A Jastrow factor for the transverse-field Ising model on a triangle with a tail

Each site has a spin ½ with Pauli matrices X, Y, Z, and a string is a product of these. Enclose the lowest eigenvalue E₀ of
  H = −Z₁Z₂ − Z₁Z₃ − Z₂Z₃ − Z₃Z₄ − X₁ − X₂ − 2X₃ − X₄

Bounds are rounded outwards (lower ones down, upper ones up). Percentages come from the rounded numbers as printed.

Call a bond broken if its ZZ term is positive, and let ψ be the product of a factor x for each broken bond. No off-diagonal element of H is positive, so the least value of Hψ/ψ is a lower bound (Barta). Flipping a spin multiplies ψ by x for each of its bonds that breaks, and by 1/x for each that heals. Divide the size of each ZZ coupling into shares for its first and second site. Then Hψ/ψ is a sum over sites of a field term, the coefficient of X times those factors, and a bond term, the shares of the broken bonds minus those of the others. Each site can be minimized separately. Take
bond | x | shares of its two sites
1–2 | 3/5 | 1/2, 1/2
1–3 | 4/5 | 1/4, 3/4
2–3 | 4/5 | 1/4, 3/4
3–4 | 2/3 | 1/2, 1/2
Each line names a site's bonds, and gives its field term plus its bond term for every pattern, in binary order with 1 for broken (00, 01, 10, 11 for two bonds):
  sites 1 (1–2, 1–3) and 2 (1–2, 2–3), x = (3/5, 4/5), shares (1/2, 1/4): −12/25 − 3/4, −3/4 − 1/4, −4/3 + 1/4, −25/12 + 3/4; least −4/3
  site 3 (1–3, 2–3, 3–4), x = (4/5, 4/5, 2/3), shares (3/4, 3/4, 1/2): −64/75 − 2, −48/25 − 1, −4/3 − 1/2, −3 + 1/2, −4/3 − 1/2, −3 + 1/2, −25/12 + 1, −75/16 + 2; least −73/25
  site 4 (3–4), x = (2/3), shares (1/2): −2/3 − 1/2, −3/2 + 1/2; least −7/6
So E₀ ≥ −4/3 − 4/3 − 73/25 − 7/6 = −1013/150 ≥ −6.7534.

For an upper bound, start from the state with X₁ = X₂ = X₃ = X₄ = 1. With c = cos θ and s = sin θ, U = exp(iθG/2) has U†PU = cP + i·sPG if P anticommutes with G. Apply U in turn for
  G = Z₁Y₂, c₁ = 15/17, s₁ = 8/17
  G = Z₂Y₃, c₂ = 15/17, s₂ = 8/17
  G = Z₃Y₄, c₃ = 12/13, s₃ = 5/13
  G = Y₁Z₃, c₄ = 24/25, s₄ = 7/25
Only products of the fixed strings have nonzero means in the starting state, so ⟨Z₁Z₂⟩ = s₁c₄ + c₁s₂s₄ = 4104/7225, ⟨Z₁Z₃⟩ = s₁s₂c₄ + c₁s₄ = 3321/7225, ⟨Z₂Z₃⟩ = s₂ = 8/17, ⟨Z₃Z₄⟩ = s₃ = 5/13, ⟨X₁⟩ = c₁c₄ − s₁s₂s₄ = 5672/7225, ⟨X₂⟩ = c₁c₂ = 225/289, ⟨X₃⟩ = c₂c₃c₄ = 864/1105, ⟨X₄⟩ = c₃ = 12/13. This gives ⟨H⟩ = −4104/7225 − 3321/7225 − 8/17 − 5/13 − 5672/7225 − 225/289 − 2·(864/1105) − 12/13 ≤ −5.9333.

Hence −6.7534 ≤ E₀ ≤ −5.9333, a gap of 14% of the trial energy's depth below the spectrum's mean (at 0). Numerically (uncertified) E₀ ≈ −5.9800, so the lower bound has 94% of the slack.